3 to 12 fermions held together by a power-law potential in two dimensions

N identical fermions move in the two-dimensional continuum at zero total momentum, with H = Σpᵢ²/2m + Σv(rᵢⱼ) over all pairs and v(r) = r^(5/2). Units are ħ = m = 1. All have the same spin. Bound the bottom E of the spectrum for N = 3, 5, 9 and 12.

Bounds are rounded outwards (lower ones down, upper ones up), with each boson energy in the summary rounded up. Gaps come from the printed numbers.

Pairs. At zero total momentum H is the sum over pairs of ap² + v with a = 2/N (Hall–Post), so an even pair is above that operator's lowest even level, and an odd pair above its lowest odd one. Here every pair is odd.
Stars. H is also half the sum, over each choice of a central particle, of the others moving independently around it in ap² + v with a = 1/(N − 1) (Lévy-Leblond). They must fill its levels by Pauli's rule. Let Fₙ be the sum of the lowest n states; labels such as 1p count the levels within a partial wave. A spin state with n particles then contributes [(N − n)Fₙ + nFₙ₋₁]/2.
Upper bounds come from determinants of oscillator orbitals, the lowest being exp(−r²/2s), filled in the order x, y, xx, xy, …. With Q quanta, their internal kinetic energy is (Q + (N − 1))/2s, and their potential energy is a sum of Talmi integrals Iₖ, the means of v in the densities r²ᵏ exp(−r²/2s). As v is convex in r², any tangent α + λr² lies below it, and that solvable problem bounds E from the same side (envelope theory).

N = 3. At a = 2/3 the even and odd levels are at least 1.675 and 3.532. So E ≥ 3 × 3.532 ≥ 10.59. At a = 1/2 the lowest states are at or above 1.428 (1s) and 3.010 (1p ×2), so E ≥ 1.5 F₂ = 1.5 × 4.438 ≥ 6.65. The determinant has Q = 2 and ⟨H⟩ = 2/s + 3I₁. At s = 0.339, I₀, I₁, … ≈ 0.69706, 1.5684, so ⟨H⟩ ≈ 5.90 + 4.71 and E ≤ 10.61. The tangent at r = 1.18 has α ≈ −0.3781 and λ ≈ 1.358, so E ≥ 3α + 4√(6λ) ≥ 10.28.

N = 5. At a = 2/5 the even and odd levels are at least 1.261 and 2.659. So E ≥ 10 × 2.659 ≥ 26.59. At a = 1/4 the lowest states are at or above 0.971 (1s), 2.048 (1p ×2) and 3.184 (1d ×2), so E ≥ 2.5 F₄ = 2.5 × 8.251 ≥ 20.62. The determinant has Q = 6 and ⟨H⟩ = 5/s + (79/8)I₁ − (19/4)I₂ + (39/8)I₃. At s = 0.262, I₀, I₁, … ≈ 0.5051, 1.137, 1.847, 2.616, so ⟨H⟩ ≈ 19.08 + 15.21 and E ≤ 34.29. The tangent at r = 1.17 has α ≈ −0.3702 and λ ≈ 1.352, so E ≥ 10α + 10√(10λ) ≥ 33.06.

N = 9. At a = 2/9 the even and odd levels are at least 0.910 and 1.918. So E ≥ 36 × 1.918 ≥ 69.04. At a = 1/8 the lowest states are at or above 0.661 (1s), 1.393 (1p ×2), 2.166 (1d ×2), 2.210 (2s) and 2.968 (1f ×2), so E ≥ 4.5 F₈ = 4.5 × 15.925 ≥ 71.66. The determinant has Q = 17 and ⟨H⟩ = 12.5/s + (285/8)I₁ − 39I₂ + (459/8)I₃ − (147/4)I₄ + (75/4)I₅. At s = 0.197, I₀, I₁, … ≈ 0.3536726, 0.7957633, 1.293115, 1.831913, 2.404386, 3.005483, so ⟨H⟩ ≈ 63.45 + 51.02 and E ≤ 114.47. The tangent at r = 1.13 has α ≈ −0.33934 and λ ≈ 1.3288, so E ≥ 36α + 25√(18λ) ≥ 110.04.

N = 12. At a = 1/6 the even and odd levels are at least 0.775 and 1.635. So E ≥ 66 × 1.635 ≥ 107.9. At a = 1/11 the lowest states are at or above 0.553 (1s), 1.167 (1p ×2), 1.815 (1d ×2), 1.851 (2s), 2.486 (1f ×2), 2.538 (2p ×2) and 3.177 (1g ×2), so E ≥ 6 F₁₁ = 6 × 21.593 ≥ 129.5. The determinant has Q = 28 and ⟨H⟩ ≈ 19.5/s + 838.4 s^(5/4). At s = 0.17, ⟨H⟩ ≈ 114.71 + 91.52 and E ≤ 206.3. The tangent at r = 1.12 has α ≈ −0.3319 and λ ≈ 1.323, so E ≥ 66α + 39√(24λ) ≥ 197.8.

Summary. The first bound puts every pair in the even level. The gap is between the best lower bound and the upper one, relative to the trial state's kinetic energy.
N | no Pauli rule | parity | stars | envelope | upper bound | gap
3 | 5.02 | 10.59 | 6.65 | 10.28 | 10.61 | 0.34% (parity)
5 | 12.61 | 26.59 | 20.62 | 33.06 | 34.29 | 6.4% (envelope)
9 | 32.76 | 69.04 | 71.66 | 110.04 | 114.47 | 7.0% (envelope)
12 | 51.1 | 107.9 | 129.5 | 197.8 | 206.3 | 7.4% (envelope)
Subtracting the energy of a Gaussian state of as many bosons proves that antisymmetry costs at least 10.59 − 5.04 = 5.55 for N = 3, 33.06 − 12.63 = 20.43 for N = 5, 110.04 − 32.80 = 77.24 for N = 9 and 197.8 − 51.3 = 146.5 for N = 12.